Density-matrix bounds for MgAlH as the orbital space grows

The model geometry is Cs, with these bond lengths in Å: Mg–Al 2.92; Al–H 1.69. Angle: H–Al–Mg 68°. H(M) is the Coulomb Hamiltonian of 6 electrons in the 3 highest filled orbitals of restricted Hartree–Fock/def2-TZVP and the first M − 3 of their MP2 natural virtual orbitals, with 10 inner orbitals (8 a′, 2 a″) kept full. This finite model is defined by its integrals in double precision, and its lower bounds say nothing about the continuum.

Orbitals (Cs labels; main atomic weights; outer means beyond the valence shells):
1 (a′): σ(Al–H); Al 3s 45%, H 1s 40%
2 (a′): σ(Mg–Al, Al–H); Al 3p 35%, Al 3s 27%, H 1s 21%
3 (a′): mixed; Mg 3s 65%, Al 3p 19%
4 (a′): mixed; Al 3p 64%, Mg 3p 19%
5 (a″): Al 3pπ
6 (a′): in-plane π(Mg–Al); Mg 3p 44%, H 1s 21%, non-valence 12%
7 (a′): in-plane π*(Mg–Al); Mg 3p 47%, Al 3p 31%, non-valence 10%
8 (a″): Mg 3pπ
9 (a′): σ*(Mg–Al); Mg 3p 54%, Al 3p 17%, non-valence 15%
10 (a′): outer
11 (a″): outer Al d
12 (a′): outer

E(M) is its lowest singlet eigenvalue, in millihartree (mEh) from the Hartree–Fock determinant Φ, at −442.0583 hartree. How tight are the lower bounds at M = 4, 5, 6, 7, 9, 10 and 12, and does a bound for one space hold in the next?

Energy bounds are rounded outwards (lower ones down, upper ones up), and the tabulated MP2, CCSD and CCSD(T) energies towards E. The gaps and percentages that follow come from the printed numbers, and are rounded up where marked ≤.

⟨H⟩ is linear in the one- and two-electron density matrices (the moments), so its minimum under conditions that every state obeys is a lower bound, here certified in interval arithmetic. The minimizing moments are called the optimum. With annihilators a, occupations n = a†a and their total N, ⟨B†B⟩ ≥ 0 for any linear combination B of monomials aa (D), a†a† (Q) or a†a (G). For aaa (T1) or a†aa (T2), the three-electron terms cancel in ⟨B†B + BB†⟩ ≥ 0. The moments are spin-invariant, and obey the sum rules ⟨X(N − 6)⟩ = ⟨XS_z⟩ = 0 for X = 1 or a†a.

The MP2 occupations of orbitals 4 to 12 are 0.035, 0.020, 0.017, 0.016, 0.015, 0.011, 0.0066, 0.0056, 0.0050. Full CI gives the trial states Ψ, which are numerically exact.
M | determinants | totally symmetric singlet functions | distinct moments | E ≤
4 | C(4,3)² = 16 | 10 | 86 | −13.9089
5 | C(5,3)² = 100 | 30 | 118 | −27.0559
6 | C(6,3)² = 400 | 100 | 237 | −36.1027
7 | C(7,3)² = 1,225 | 280 | 437 | −48.295
9 | C(9,3)² = 7,056 | 1,316 | 990 | −72.021
10 | C(10,3)² = 14,400 | 2,598 | 1,526 | −79.44
12 | C(12,3)² = 48,400 | 8,029 | 2,913 | −91.35

Lower bounds, each with its gap over the correlation energy −E(M) and its seconds (– was not run):
M | DQ | DQG | DQG+T1 | DQG+T1+T2
4 | −13.9090 (≤ 0.00072%, 0.01) | −13.9090 (≤ 0.00072%, 0.02) | −13.9090 (≤ 0.00072%, 0.02) | −13.9090 (≤ 0.00072%, 0.06)
5 | −36.01 (33%, 0.02) | −28.080 (3.8%, 0.03) | −27.1110 (0.20%, 0.05) | −27.0569 (0.0037%, 0.2)
6 | −65.3 (81%, 0.03) | −41.37 (15%, 0.06) | −37.229 (3.1%, 0.1) | −36.1557 (0.15%, 0.5)
7 | −175.3 (263%, 0.06) | −61.34 (27%, 0.1) | −52.18 (8.0%, 0.3) | −48.643 (0.72%, 2.0)
9 | −326 (353%, 0.6) | −87.36 (21%, 1) | −81.76 (14%, 1.7) | −72.581 (0.78%, 15)
10 | −364 (358%, 1.2) | −96.57 (22%, 1.8) | −92.11 (16%, 3.7) | –
12 | −418 (358%, 6.4) | −109.36 (20%, 8.5) | −106.28 (16%, 19) | –
At M = 4 there are only two holes, for which Q is exact.

At M = 5 (moments are uncertified), the DQG optimum violates T1, for example on orbitals 1 [σ(Al–H)], 2 [σ(Mg–Al, Al–H)], 3, 4 [mixed] and 5 [Al 3pπ]. Take B₁ = a₅↓a₅↑a₄↑, B₂ = a₄↑a₃↑a₁↓ and B₃ = a₄↑a₃↑a₂↓ (braces are anticommutators).
rounded mean of | Ψ | DQG
{B₁†, B₁} = n₄↑n₅↑n₅↓ + (1−n₄↑)(1−n₅↑)(1−n₅↓) = 1 − n₄↑ − n₅↑ − n₅↓ + n₄↑n₅↑ + n₄↑n₅↓ + n₅↑n₅↓ | 0.9355 | 0.9401
{B₂†, B₂} = n₁↓n₃↑n₄↑ + (1−n₁↓)(1−n₃↑)(1−n₄↑) | 0.0075 | 0.0076
{B₃†, B₃} = n₂↓n₃↑n₄↑ + (1−n₂↓)(1−n₃↑)(1−n₄↑) | 0.0063 | 0.0044
{B₁†, B₂} = [n₄↑ + (1−n₄↑)]a†₅↑a†₅↓a₃↑a₁↓ = a†₅↑a†₅↓a₃↑a₁↓ | −0.0299 | −0.0308
{B₁†, B₃} = [n₄↑ + (1−n₄↑)]a†₅↑a†₅↓a₃↑a₂↓ = a†₅↑a†₅↓a₃↑a₂↓ | −0.0621 | −0.0635
{B₂†, B₃} = [n₃↑n₄↑ − (1−n₃↑)(1−n₄↑)]a†₁↓a₂↓ = −(1 − n₃↑ − n₄↑)a†₁↓a₂↓ | −0.0013 | −0.0019
For B = B₁ + 4B₂ + 9B₃, the last column gives ⟨B†B + BB†⟩ = 0.9401 + 16×0.0076 + 81×0.0044 − 8×0.0308 − 18×0.0635 − 72×0.0019 = −0.1081, against 0.1152 in Ψ. Alone, this 3×3 block gives E ≥ −27.996, closing 8.2% of the gap.

At M = 5, the DQG optimum violates T2, for example on orbitals 2 [σ(Mg–Al, Al–H)], 3 [mixed] and 5 [Al 3pπ]. Take B₁ = a†₅↓a₃↑a₂↑ and B₂ = a†₃↓a₅↑a₃↑.
rounded mean of | Ψ | DQG
{B₁†, B₁} = n₂↑n₃↑(1−n₅↓) + (1−n₂↑)(1−n₃↑)n₅↓ = n₅↓ + n₂↑n₃↑ − n₂↑n₅↓ − n₃↑n₅↓ | 0.9373 | 0.9399
{B₂†, B₂} = n₃↑(1−n₃↓)n₅↑ + (1−n₃↑)n₃↓(1−n₅↑) | 0.0055 | 0.0024
{B₁†, B₂} = [n₃↑ + (1−n₃↑)]a†₂↑a†₃↓a₅↓a₅↑ = a†₂↑a†₃↓a₅↓a₅↑ | 0.0621 | 0.0635
In the last column the cross term's size exceeds the Cauchy–Schwarz limit √(0.9399×0.0024) = 0.0475. For B = B₁ − 11B₂, ⟨B†B + BB†⟩ = 0.9399 + 121×0.0024 − 22×0.0635 = −0.1667, against 0.2366 in Ψ. Alone, this 2×2 block gives E ≥ −28.001, closing 7.7% of the gap.

At M = 6, the DQG optimum violates T1, for example on orbitals 1 [σ(Al–H)], 2 [σ(Mg–Al, Al–H)], 4 [mixed] and 5 [Al 3pπ]. Take B₁ = a₅↑a₄↑a₁↓ and B₂ = a₅↑a₄↑a₂↓.
rounded mean of | Ψ | DQG
{B₁†, B₁} = n₁↓n₄↑n₅↑ + (1−n₁↓)(1−n₄↑)(1−n₅↑) = 1 − n₁↓ − n₄↑ − n₅↑ + n₁↓n₄↑ + n₁↓n₅↑ + n₄↑n₅↑ | 0.0037 | 0.0042
{B₂†, B₂} = n₂↓n₄↑n₅↑ + (1−n₂↓)(1−n₄↑)(1−n₅↑) | 0.0054 | 0.0030
{B₁†, B₂} = [n₄↑n₅↑ − (1−n₄↑)(1−n₅↑)]a†₁↓a₂↓ = −(1 − n₄↑ − n₅↑)a†₁↓a₂↓ | −0.0027 | −0.0073
In the last column the cross term's size exceeds the Cauchy–Schwarz limit √(0.0042×0.0030) = 0.0035. For B = B₁ + B₂, ⟨B†B + BB†⟩ = 0.0042 + 0.0030 − 2×0.0073 = −0.0074, against 0.0037 in Ψ. Alone, this 2×2 block gives E ≥ −41.25, closing 2.3% of the gap.

At M = 6, the DQG optimum violates T2, for example on orbitals 1 [σ(Al–H)], 2 [σ(Mg–Al, Al–H)], 4 [mixed] and 6 [in-plane π(Mg–Al)]. Take B₁ = a†₄↓a₆↑a₂↑ and B₂ = a†₄↓a₆↑a₁↑.
rounded mean of | Ψ | DQG
{B₁†, B₁} = n₂↑(1−n₄↓)n₆↑ + (1−n₂↑)n₄↓(1−n₆↑) = n₄↓ − n₂↑n₄↓ + n₂↑n₆↑ − n₄↓n₆↑ | 0.0107 | 0.0096
{B₂†, B₂} = n₁↑(1−n₄↓)n₆↑ + (1−n₁↑)n₄↓(1−n₆↑) | 0.0080 | 0.0051
{B₁†, B₂} = [(1−n₄↓)n₆↑ − n₄↓(1−n₆↑)]a†₂↑a₁↑ = −(n₄↓ − n₆↑)a†₂↑a₁↑ | 0.0064 | 0.0100
In the last column the cross term's size exceeds the Cauchy–Schwarz limit √(0.0096×0.0051) = 0.0070. For B = B₁ − B₂, ⟨B†B + BB†⟩ = 0.0096 + 0.0051 − 2×0.0100 = −0.0053, against 0.0059 in Ψ. Alone, this 2×2 block gives E ≥ −41.26, closing 2.1% of the gap.

The best bounds enclose the fall in E at each step. The last two columns name the first trial state that lies below the smaller space's lower bound.
step | at least | at most | undercuts DQG | undercuts DQ
4 → 5 | −13.9090 − (−27.0559) = 13.1469 | −13.9089 − (−27.0569) = 13.148 | M = 5 | M = 5
5 → 6 | −27.0569 − (−36.1027) = 9.0458 | −27.0559 − (−36.1557) = 9.0998 | M = 6 | M = 6
6 → 7 | −36.1557 − (−48.295) = 12.1393 | −36.1027 − (−48.643) = 12.5403 | M = 7 | M = 9
7 → 9 | −48.643 − (−72.021) = 23.378 | −48.295 − (−72.581) = 24.286 | M = 9 | none here
9 → 10 | −72.581 − (−79.44) = 6.859 | −72.021 − (−92.11) = 20.089 | M = 12 | none here
10 → 12 | −92.11 − (−91.35) = −0.76, but 0 since the spaces are nested | −79.44 − (−106.28) = 26.84 | none here | none here
So a bound does not carry over: the best one for M = 4, 5, 6, 7 or 9 is provably false in the next space.

Floating-point approximations, and the side of E(M) on which the bounds put them:
M | MP2 | CCSD | CCSD(T)
4 | −8.2 above | −13.9089 undecided | −13.9089 undecided
5 | −14.7 above | −26.983 above | −26.994 above
6 | −20.8 above | −35.90 above | −35.995 above
7 | −29.5 above | −47.52 above | −47.97 above
9 | −44.1 above | −70.97 above | −71.63 above
10 | −50.3 above | −78.20 above | −78.99 above
12 | −60.1 above | −89.80 above | −90.83 above
With all 62 virtual orbitals, MP2 gives −91.8.